Certifying the spin gap of a cube in the attractive Hubbard model

The eight sites have one orbital each, and the 12 bonds are 1–2–3–4, 5–6–7–8, 1–4, 1–5, 2–6, 3–7, 4–8 and 5–8. The Hamiltonian is H = −t Σ hᵢⱼ + U Σ nᵢ↑nᵢ↓, where hᵢⱼ = Σσ (c†ᵢσ cⱼσ + h.c.) hops along a bond. Here t = 1 and U = −2, so energies are in units of t.

For seven electrons in this finite lattice model, E(S) is the lowest energy with total spin S. Which spin lies lowest, and by how much?

Bounds are rounded outwards (lower ones down, upper ones up, after a tiny safety margin that can shift even round values). Gaps and percentages come from the rounded numbers.

The one-electron levels are ±3 and ±1 (three times), so seven free electrons leave an open shell, with five in the three orbitals at −1. That level is spanned by |3⟩ + |4⟩ − |5⟩ − |6⟩, |1⟩ − |3⟩ + |5⟩ − |7⟩ and |2⟩ + |3⟩ − |5⟩ − |8⟩.

S | multiplets | free electrons | E(S) ≤ (numerical eigenvector)
1/2 | 2,352 | −11.00 | −14.433
3/2 | 1,344 | −9.00 | −12.164
5/2 | 216 | −7.00 | −8.614
7/2 | 8 | −3.00 | −2.999

The trial states suggest Δ = E(3/2) − E(1/2) ≈ 2.269, but a positive lower bound on Δ needs a lower bound on E(3/2) above −14.433. We minimize ⟨H⟩ over moments for which ⟨A†B⟩ is a positive semidefinite matrix, and verify the dual solution in interval arithmetic. The sector enters as ⟨A†Z⟩ = 0 for Z = Σnᵢ − 7 and the total Sᶻ − S and S⁺, which annihilate a multiplet's top state. Moments are averaged over the 48 permutations of the sites that preserve H. Rung 0 draws A and B from 1, cᵢσ, nᵢ, nᵢ↑nᵢ↓, cᵢ↑cᵢ↓ and the spins Sᵢ, and each later rung adds a family, all together with adjoints, spin-rotated images and i ↔ j.

rung | added | moments | seconds | E(1/2) ≥ | E(3/2) ≥ | Δ ≥ | Δ ≤
0 | – | 33 and 33 | 0.1 | −17.001 | −13.001 | 1.432 | 4.837
1 | nᵢ↓cᵢ↑ on the 8 sites | 45 and 45 | 0.2 | −15.123 | −12.715 | 1.718 | 2.959
2 | c†ⱼ↓cᵢ↑cᵢ↓ on the 12 bonds | 80 and 80 | 0.3 | −15.076 | −12.691 | 1.742 | 2.912
3 | nᵢcⱼ↑ on the 12 bonds | 130 and 130 | 0.4 | −14.792 | −12.390 | 2.043 | 2.628
4 | c†c and cc on all 28 pairs (the D, Q and G conditions) | 211 and 211 | 1.3 | −14.601 | −12.217 | 2.216 | 2.437
5 | c†ₖ↓cᵢ↑cᵢ↓ on the 12 pairs i, k two bonds apart | 263 and 263 | 1.3 | −14.569 | −12.204 | 2.229 | 2.405
6 | nᵢcₖ↑ on the 12 pairs i, k two bonds apart | 310 and 310 | 1.6 | −14.535 | −12.202 | 2.231 | 2.371
7 | Sᶻᵢcⱼ↑ + S⁻ᵢcⱼ↓ on the 12 bonds | 397 and 397 | 3.7 | −14.522 | −12.189 | 2.244 | 2.358

Rung 0 is the first to prove Δ > 0, and the last bracket is 5.0% as wide as the expected gap. For the other spins, rung 0 without the condition on S⁺ gives E(S) ≥ −9.001 for all S ≥ 5/2. So the ground state is a doublet, and these bounds put every other spin at least 2.244 higher. Here the sectors are small enough for verified Cholesky factorizations of H − E. With the numerical eigenvectors they give −14.4333 ≤ E(1/2) ≤ −14.4332 and −12.1646 ≤ E(3/2) ≤ −12.1645, so 2.2686 ≤ Δ ≤ 2.2688. The differences of each rung's two lower bounds, 2.408, 2.385, 2.402, 2.384, 2.365, 2.333 and 2.333 from rung 1 on, are only estimates. At rung 7, a rotation-invariant mixture with only ⟨S²⟩ ≥ 15/4 has 198 moments and gives E(3/2) ≥ −13.092, a loss of 0.903. Keeping Sᶻ = 3/2 but dropping the condition on S⁺ gives −12.189, with no loss at these digits.

Some uncertified moments at rung 7, beside the symmetry-averaged trial states', are:

moment | S = 1/2, optimum | S = 1/2, trial | S = 3/2, optimum | S = 3/2, trial
⟨Sᶻ₁⟩ | 0.062 | 0.062 | 0.188 | 0.188
⟨h₁₂⟩ | 0.871 | 0.881 | 0.734 | 0.737
electrons per orbital at −3.000 | 1.964 | 1.969 | 1.970 | 1.976
electrons per orbital at −1.000 | 1.609 | 1.623 | 1.329 | 1.329
electrons per orbital at 1.000 | 0.061 | 0.046 | 0.341 | 0.341
electrons per orbital at 3.000 | 0.027 | 0.023 | 0.019 | 0.015

For other values of U the first rungs give these lower bounds on Δ.

U | E(1/2) ≤ | E(3/2) ≤ | difference | rung 1 | rung 2 | rung 3 | rung 4 | rung 5 | rung 6 | rung 7
−8 | −28.911 | −23.012 | 5.899 | 4.617 | 4.706 | 5.361 | 5.583 | 5.638 | 5.646 | 5.662
1 | −9.608 | −7.963 | 1.645 | 1.170 | 1.190 | 1.269 | 1.610 | 1.612 | 1.613 | 1.620
2 | −8.433 | −7.098 | 1.335 | 0.477 | 0.513 | 0.648 | 1.211 | 1.216 | 1.219 | 1.243
4 | −6.691 | −5.815 | 0.876 | −0.507 | −0.463 | −0.203 | 0.516 | 0.523 | 0.524 | 0.593
8 | −4.911 | −4.447 | 0.464 | −1.406 | −1.351 | −0.905 | −0.266 | −0.246 | −0.238 | −0.064
16 | −3.733 | −3.489 | 0.244 | −1.783 | −1.745 | −1.090 | −0.628 | −0.579 | −0.557 | −0.412